20 spin-polarized electrons on Haldane's sphere at 2l = 31 with V₁ and V₃ repulsion

N = 20 spin-polarized electrons share the 32 orbitals of one Landau level on a sphere, a finite shell with l = 31/2. That is one flux quantum above the value 2l = (3/2) N of the conjugate Laughlin ν = 2/3 state. With n_m the number of pairs of angular momentum 2l − m (m odd), and Haldane's pseudopotentials V_m as coefficients,
H = n₁ + 0.1 n₃.
Bound the ground-state energy E.

Bounds are rounded outwards (lower ones down, upper ones up), and the certificate's constant down. Gaps come from the printed numbers, and the shares of the excess are rounded to sum to 100%.

The 16 numbers n_m ≥ 0 sum to 190. Spread evenly over the pair states they give 25.55, the mean energy of all 2.2×10⁸ states. The occupations 01111110000011111111100000111110 of the L_z orbitals give E ≤ 21.10. An unrestricted determinant (0.2 s) gives E ≤ 20.10. Gaps to the best upper bound are given as shares of the 5.45 gained below that mean.

Minimizing ⟨H⟩ over mean n_m, under conditions that every state obeys, bounds E from below. The rank-k density multipole has the square G_k = 20 + 2 Σ R_k(m) n_m ≥ 0, where the 6j symbol in R_k(m) = 32(−1)^m{31/2 31/2 31−m; 31/2 31/2 k} makes it a polynomial in x = (31 − m)(32 − m)/511.5 − 1: R₁ = x, R₂ = (1023 x² + 2 x − 341)/680. The twelve holes form h_m = n_m − (1/4) w_m ≥ 0 pairs in a channel of w_m states, so n₁ ≥ 61/4, n₃ ≥ 57/4, n₅ ≥ 53/4 and so on.
The G_k with k ≤ 2 leave the bound at the trivial 0.
With G₁, …, G₃ alone, the minimum 4.12 has n₃ ≈ 41.28, n₅ ≈ 57.84, n₁₇ ≈ 69.80 and n₁₉ ≈ 21.08, where R₃ ≈ −0.374, −0.435, 0.376, 0.207 and G₁ = G₂ = G₃ = 0. Dually, with rounded multipliers, every V_m ≥ 0.0464 + 0.1626 R₁ + 0.1852 R₂ + 0.1219 R₃, and Σ R_k n_m ≥ −10, so E ≥ 190·0.0464 − 10·0.4697 ≥ 4.11.
With G₁, …, G₄ alone, the minimum 6.94 has n₃ ≈ 69.44, n₅ ≈ 6.19, n₁₃ ≈ 81.53, n₁₅ ≈ 12.69 and n₃₁ ≈ 20.14, where R₄ ≈ −0.413, −0.076, 0.024, −0.233, 1.000 and G₁ = G₂ = G₃ = G₄ = 0. Dually, again with rounded multipliers, every V_m ≥ 0.0711 + 0.1960 R₁ + 0.2258 R₂ + 0.1682 R₃ + 0.0673 R₄, so E ≥ 190·0.0711 − 10·0.6573 ≥ 6.93.
With G₁, …, G₅ alone, the minimum 12.77 has n₁ ≈ 7.20, n₃ ≈ 55.73, n₉ ≈ 22.57, n₁₁ ≈ 57.16, n₂₁ ≈ 33.86 and n₂₃ ≈ 13.48, where R₅ ≈ −0.365, −0.160, −0.003, −0.282, 0.419, 0.261 and G₁ = G₂ = G₃ = G₄ = G₅ = 0.
With G₁, …, G₆ alone, the minimum 13.71 has n₁ ≈ 8.51, n₃ ≈ 52.01, n₉ ≈ 47.37, n₁₁ ≈ 24.56, n₁₇ ≈ 0.419, n₁₉ ≈ 48.36 and n₃₁ ≈ 8.76, where R₆ ≈ −0.456, 0.161, −0.319, −0.146, 0.213, −0.096, 1.000 and G₁ = G₂ = G₃ = G₄ = G₅ = G₆ = 0.
Each row gives the bound, and the multipole that its minimum violates most, both from unrounded n_m.
conditions | E ≥ | gap | worst multipole | time
G_k, k ≤ 2 | 0.00 | 369% | G₃ = −166 | <1 ms
G_k, k ≤ 3 | 4.12 | 293% | G₄ = −97 | 2 ms
G_k, k ≤ 4 | 6.94 | 241% | G₅ = −99 | 2 ms
G_k, k ≤ 5 | 12.77 | 134% | G₆ = −35 | 3 ms
G_k, k ≤ 6 | 13.71 | 117% | G₂₁ = −44 | 4 ms
G_k, k ≤ 8 | 13.71 | 117% | G₂₁ = −44 | 7 ms
G_k, k ≤ 10 | 13.78 | 116% | G₁₁ = −41 | 10 ms
G_k, k ≤ 12 | 14.07 | 111% | G₁₃ = −47 | 10 ms
G_k, k ≤ 16 | 14.97 | 94% | G₂₅ = −8.1 | 20 ms
G_k, k ≤ 20 | 14.97 | 94% | G₂₅ = −8.1 | 40 ms
G_k, k ≤ 28 | 15.03 | 93% | G₃₀ = −0.54 | 50 ms
G_k, k ≤ 31 | 15.03 | 93% | all ≥ 0 | 70 ms
all G_k, holes | 17.51 | 48% | all ≥ 0 | 70 ms

A rounded certificate for the full linear program subtracts
0.0871 G₁ + 0.094 G₂ + 0.0651 G₃ + 0.0236 G₄ + 0.0052 G₁₄ + 0.0123 G₁₅ + 0.0114 G₁₆ + 0.0099 G₁₇ + 0.0053 G₂₆ + 0.6796 h₁ + 0.0095 h₉ + 0.0055 h₂₁ + 0.0043 h₂₃ + 0.0042 h₂₅ + 0.0019 h₂₇
from H, leaving the constant 4.25785 and pair energies ≥ 0.06969. So E ≥ 190·0.06969 + 4.25785 ≥ 17.49. The best trial state's excess of 2.61 over that sits, by unrounded values, in h₁ (64%), G₃ (9%), G₂ (8%) and G₄ (5%), with the other 14% in smaller terms. The unrounded certificate, which isn't printed, proves the stronger 17.51.

For cubic O, O†O + OO† has no three-body part, so it constrains the n_m too. Its positivity for O = a†a†a† (T1: 42 blocks up to 5×5, 90 ms) gives 17.64 (gap 45%). Adding O = a†a†a (T2: 46 blocks up to 16×16, 0.3 s) gives 18.00 (gap 39%). In all, 18.00 ≤ E ≤ 20.10, with the lower bound from the run with T2, whose own certificate isn't printed.

The mean n_m for m ≤ 19 at each optimum, and the structure factor from all the unrounded n_m (uncertified):
m | x | spread evenly | linear program | + T1, T2 | best trial
1 | 0.82 | 23.37 | 15.25 | 15.25 | 17.69
3 | 0.59 | 21.83 | 22.62 | 27.51 | 23.99
5 | 0.37 | 20.30 | 34.89 | 23.40 | 24.15
7 | 0.17 | 18.77 | 12.83 | 16.98 | 17.98
9 | −0.01 | 17.24 | 11.25 | 14.97 | 14.46
11 | −0.18 | 15.71 | 13.50 | 15.44 | 14.72
13 | −0.33 | 14.17 | 13.80 | 16.11 | 15.87
15 | −0.47 | 12.64 | 22.10 | 14.29 | 15.34
17 | −0.59 | 11.11 | 12.87 | 11.99 | 12.61
19 | −0.70 | 9.58 | 9.16 | 9.22 | 9.19
G_k/20 for k = 1, …, 12, linear program: 0, 0, 0, 0, 0.37, 2.35, 0.20, 0.39, 0.17, 0.70, 0.58, 1.14.
+ T1, T2: 0.00, 0.02, 0.06, 0.16, 0.43, 1.26, 0.89, 0.68, 0.58, 0.50, 0.40, 0.32.
Best trial: 0.04, 0.10, 0.19, 0.28, 0.36, 1.28, 0.48, 0.51, 0.51, 0.52, 0.46, 0.43.

Adding ⟨H⟩ ≤ 20.1 and extremizing each quantity proves that every ground state has 15.25 ≤ ⟨n₁⟩ ≤ 18.19, 19.11 ≤ ⟨n₃⟩ ≤ 31.21, 3.43 ≤ ⟨G₆⟩ ≤ 34.83 and G₁ ≤ 9.12. As L(L + 1) = 255.75 G₁, its angular momentum is L ≤ 47, out of a possible 120.